Bazley against Temple for masses 1.2, 1 and 10 and charges −3/4, −1 and 20

In the 3D continuum (ħ = 1), three particles with masses 1.2, 1 and 10 and charges −3/4, −1 and 20 have
H = 5p₁²/12 + p₂²/2 + p₃²/20 + 3/(4r₁₂) − 15/r₁₃ − 20/r₂₃.
E is the bottom of the spectrum at zero total momentum.

Final and intermediate bounds are rounded outwards (lower ones down, upper ones up), with the masses around a fixed centre rounded up. Gaps come from the printed bounds.

1. Bazley's projection. Since p₃² = (p₁ + p₂)² = −p₁²/6 + p₂²/7 + (6/7)((7/6)p₁ + p₂)², the kinetic energy is at least that of masses 1.23 and 0.986 around a fixed centre. Without 3/(4r₁₂) the ground state is exp(−18.45r₁₃ − 19.72r₂₃), at −1107/8 − 197.2 = −335.575, and the next level is 3321/32 higher. That alone gives E ≥ −335.575. The bare ground state has ⟨r₁₂⟩ = 3/36.9 + 3/39.44 − (3·18.45² + 7·18.45·19.72 + 3·19.72²)/(2·38.17³) ≤ 0.1148, so by Cauchy–Schwarz 3/(4r₁₂) is at least (3/4)/0.1148 times its projector. That lifts this one state and leaves the next level where it is.
E ≥ −335.575 + min((3/4)/0.1148, 3321/32) ≥ −329.042. It also shows that H's second level is at least −231.794.

2. Unscreened exponents. For ψ = exp(−16.1r₁₃ − 18.2r₂₃),
Hψ/ψ = −22736/75 + 2/(75r₁₃) + 0.02/r₂₃ + 3/(4r₁₂) − 29.302·cos θ, with θ the angle at 3.
1/r₁₃ has mean and standard deviation 16.1, and 1/r₂₃ has 18.2; cos θ has mean 0 and variance 1/3. These are independent. Particle 2's cloud has the potential 1/r − (18.2 + 1/r)e^(−36.4r), and ⟨1/r₁₂²⟩ = ∫k dk/((1 + k²/1036.84)(1 + k²/1324.96))².
⟨1/r₁₂⟩ = 16.1·18.2·(16.1² + 3·16.1·18.2 + 18.2²)/34.3³ ≈ 10.67057
⟨1/r₁₂²⟩ = 2·293.02²·590.45/72.03² − 8·293.02⁴·ln(18.2/16.1)/72.03³ ≈ 194.4684, so Var(1/r₁₂) ≈ 80.607
⟨1/(r₁₂r₁₃)⟩ = 16.1²·18.2·52.5/34.3² ≈ 210.5204, so their covariance is about 38.724
⟨1/(r₁₂r₂₃)⟩ = 18.2²·16.1·50.4/34.3² ≈ 228.4604, so their covariance is about 34.256
⟨cos θ/r₁₂⟩ = 293.02²/34.3³ ≈ 2.1277
H's mean is −22736/75 + (2/75)·16.1 + 0.02·18.2 + (3/4)·10.67057, between −294.351 and −294.350, so E ≤ −294.350. Its variance, about ((2/75)·16.1)² + (0.02·18.2)² + 29.302²/3 + (9/16)·80.607 + 0.04·38.724 + 0.03·34.256 − 43.953·2.1277, is at most 241.0.
Temple's inequality, mean − variance/(second level − mean), gives E ≥ −294.351 − 241.0/(294.350 − 231.794) ≥ −298.204.

3. Retuned exponents, aimed at Temple's bound. For ψ = exp(−15.9r₁₃ − 18.1r₂₃),
Hψ/ψ = −298.1635 − 0.16/r₁₃ − 0.09/r₂₃ + 3/(4r₁₂) − 28.779·cos θ.
1/r₁₃ has mean and standard deviation 15.9, and 1/r₂₃ has 18.1.
⟨1/r₁₂⟩ = 15.9·18.1·(15.9² + 3·15.9·18.1 + 18.1²)/34³ ≈ 10.57165
⟨1/r₁₂²⟩ = 2·287.79²·580.42/74.8² − 8·287.79⁴·ln(18.1/15.9)/74.8³ ≈ 190.8966, so Var(1/r₁₂) ≈ 79.137
⟨1/(r₁₂r₁₃)⟩ = 15.9²·18.1·52.1/34² ≈ 206.2304, so their covariance is about 38.141
⟨1/(r₁₂r₂₃)⟩ = 18.1²·15.9·49.9/34² ≈ 224.8521, so their covariance is about 33.505
⟨cos θ/r₁₂⟩ = 287.79²/34³ ≈ 2.1072
H's mean is −298.1635 − 0.16·15.9 − 0.09·18.1 + (3/4)·10.57165, between −294.408 and −294.407, so E ≤ −294.407. Its variance, about (0.16·15.9)² + (0.09·18.1)² + 28.779²/3 + (9/16)·79.137 − 0.24·38.141 − 0.135·33.505 − 43.1685·2.1072, is at most 225.1.
Temple's inequality gives E ≥ −294.408 − 225.1/(294.407 − 231.794) ≥ −298.004.

Result: −298.004 ≤ E ≤ −294.407. Relative to the trial state's total binding, 294.407, the gaps are 14.0% (no repulsion), 11.8% (Bazley), 1.3% (Temple, unscreened exponents) and 1.2% (Temple, retuned exponents). A large basis gives −294.849 (uncertified), 3.155 above the lower bound and 0.442 below the upper. By Eckart's inequality, the ground state's weight in exp(−15.9r₁₃ − 18.1r₂₃) is at least (294.407 − 231.794)/(298.004 − 231.794) ≥ 0.945.

Second case. Three particles with masses 1.2, 1 and 10 and charges −3/2, −1 and 20 have
H = 5p₁²/12 + p₂²/2 + p₃²/20 + 3/(2r₁₂) − 30/r₁₃ − 20/r₂₃.

1. Bazley's projection. Since p₃² = (p₁ + p₂)² = 0.4p₁² − 2p₂²/3 + (5/3)(0.6p₁ + p₂)², the kinetic energy is at least that of masses 1.15 and 1.08 around a fixed centre. Without 3/(2r₁₂) the ground state is exp(−69r₁₃/2 − 21.6r₂₃), at −1035/2 − 216 = −1467/2, and the next level is 162 higher. That alone gives E ≥ −733.5. The bare ground state has ⟨r₁₂⟩ = 3/69 + 3/43.2 − (3·(69/2)² + 7·(69/2)·21.6 + 3·21.6²)/(2·56.1³) ≤ 0.08408, so by Cauchy–Schwarz 3/(2r₁₂) is at least (3/2)/0.08408 times its projector.
E ≥ −1467/2 + min((3/2)/0.08408, 162) ≥ −715.66. It also shows that H's second level is at least −571.5.

2. Unscreened exponents. For ψ = exp(−32.1r₁₃ − 18.2r₂₃),
Hψ/ψ = −663.04 − 0.04/r₁₃ + 0.02/r₂₃ + 3/(2r₁₂) − 58.422·cos θ, with θ the angle at 3.
1/r₁₃ has mean and standard deviation 32.1, and 1/r₂₃ has 18.2; cos θ has mean 0 and variance 1/3. These are independent. Particle 2's cloud has the potential 1/r − (18.2 + 1/r)e^(−36.4r), and ⟨1/r₁₂²⟩ = ∫k dk/((1 + k²/4121.64)(1 + k²/1324.96))².
⟨1/r₁₂⟩ = 32.1·18.2·(32.1² + 3·32.1·18.2 + 18.2²)/50.3³ ≈ 14.29665
⟨1/r₁₂²⟩ = 2·584.22²·1361.65/699.17² − 8·584.22⁴·ln(32.1/18.2)/699.17³ ≈ 354.1816, so Var(1/r₁₂) ≈ 149.79
⟨1/(r₁₂r₁₃)⟩ = 32.1²·18.2·68.5/50.3² ≈ 507.7338, so their covariance is about 48.811
⟨1/(r₁₂r₂₃)⟩ = 18.2²·32.1·82.4/50.3² ≈ 346.2893, so their covariance is about 86.090
⟨cos θ/r₁₂⟩ = 584.22²/50.3³ ≈ 2.6819
H's mean is −663.04 − 0.04·32.1 + 0.02·18.2 + (3/2)·14.29665, between −642.52 and −642.51, so E ≤ −642.51. Its variance, about (0.04·32.1)² + (0.02·18.2)² + 58.422²/3 + (9/4)·149.79 − 0.12·48.811 + 0.06·86.090 − 175.266·2.6819, is at most 1006.
Temple's inequality, mean − variance/(second level − mean), gives E ≥ −642.52 − 1006/(642.51 − 571.5) ≥ −656.69.

3. Screened exponents. For ψ = exp(−32r₁₃ − 17.4r₂₃),
Hψ/ψ = −966577/1500 − 2/(15r₁₃) − 0.86/r₂₃ + 3/(2r₁₂) − 55.68·cos θ.
1/r₁₃ has mean and standard deviation 32, and 1/r₂₃ has 17.4.
⟨1/r₁₂⟩ = 32·17.4·(32² + 3·32·17.4 + 17.4²)/49.4³ ≈ 13.84294
⟨1/r₁₂²⟩ = 2·556.8²·1326.76/721.24² − 8·556.8⁴·ln(32/17.4)/721.24³ ≈ 332.7821, so Var(1/r₁₂) ≈ 141.16
⟨1/(r₁₂r₁₃)⟩ = 32²·17.4·66.8/49.4² ≈ 487.7214, so their covariance is about 44.747
⟨1/(r₁₂r₂₃)⟩ = 17.4²·32·81.4/49.4² ≈ 323.1610, so their covariance is about 82.294
⟨cos θ/r₁₂⟩ = 556.8²/49.4³ ≈ 2.5717
H's mean is −966577/1500 − (2/15)·32 − 0.86·17.4 + (3/2)·13.84294, between −642.86 and −642.85, so E ≤ −642.85. Its variance, about ((2/15)·32)² + (0.86·17.4)² + 55.68²/3 + (9/4)·141.16 − 0.4·44.747 − 2.58·82.294 − 167.04·2.5717, is at most 933.4.
Temple's inequality gives E ≥ −642.86 − 933.4/(642.85 − 571.5) ≥ −655.95.

4. Retuned exponents, aimed at Temple's bound. For ψ = exp(−32.04r₁₃ − 17.7r₂₃),
Hψ/ψ = −651.37158 − 0.096/r₁₃ − 0.53/r₂₃ + 3/(2r₁₂) − 56.7108·cos θ.
1/r₁₃ has mean and standard deviation 32.04, and 1/r₂₃ has 17.7.
⟨1/r₁₂⟩ = 32.04·17.7·(32.04² + 3·32.04·17.7 + 17.7²)/49.74³ ≈ 14.0149
⟨1/r₁₂²⟩ = 2·567.108²·1339.8516/713.2716² − 8·567.108⁴·ln(32.04/17.7)/713.2716³ ≈ 340.815, so Var(1/r₁₂) ≈ 144.40
⟨1/(r₁₂r₁₃)⟩ = 32.04²·17.7·67.44/49.74² ≈ 495.295, so their covariance is about 46.258
⟨1/(r₁₂r₂₃)⟩ = 17.7²·32.04·81.78/49.74² ≈ 331.799, so their covariance is about 83.735
⟨cos θ/r₁₂⟩ = 567.108²/49.74³ ≈ 2.6135
H's mean is −651.37158 − 0.096·32.04 − 0.53·17.7 + (3/2)·14.0149, between −642.81 and −642.80, so E ≤ −642.80. Its variance, about (0.096·32.04)² + (0.53·17.7)² + 56.7108²/3 + (9/4)·144.40 − 0.288·46.258 − 1.59·83.735 − 170.1324·2.6135, is at most 903.4.
Temple's inequality gives E ≥ −642.81 − 903.4/(642.80 − 571.5) ≥ −655.49.

Result: −655.49 ≤ E ≤ −642.85. Relative to the trial state's total binding, 642.85, the gaps are 14.1% (no repulsion), 11.3% (Bazley), 2.2% (Temple, unscreened exponents), 2.0% (Temple, screened exponents) and 2.0% (Temple, retuned exponents). A large basis gives −643.59 (uncertified). By Eckart's inequality, the ground state's weight in exp(−32r₁₃ − 17.4r₂₃) is at least (642.85 − 571.5)/(655.49 − 571.5) ≥ 0.84.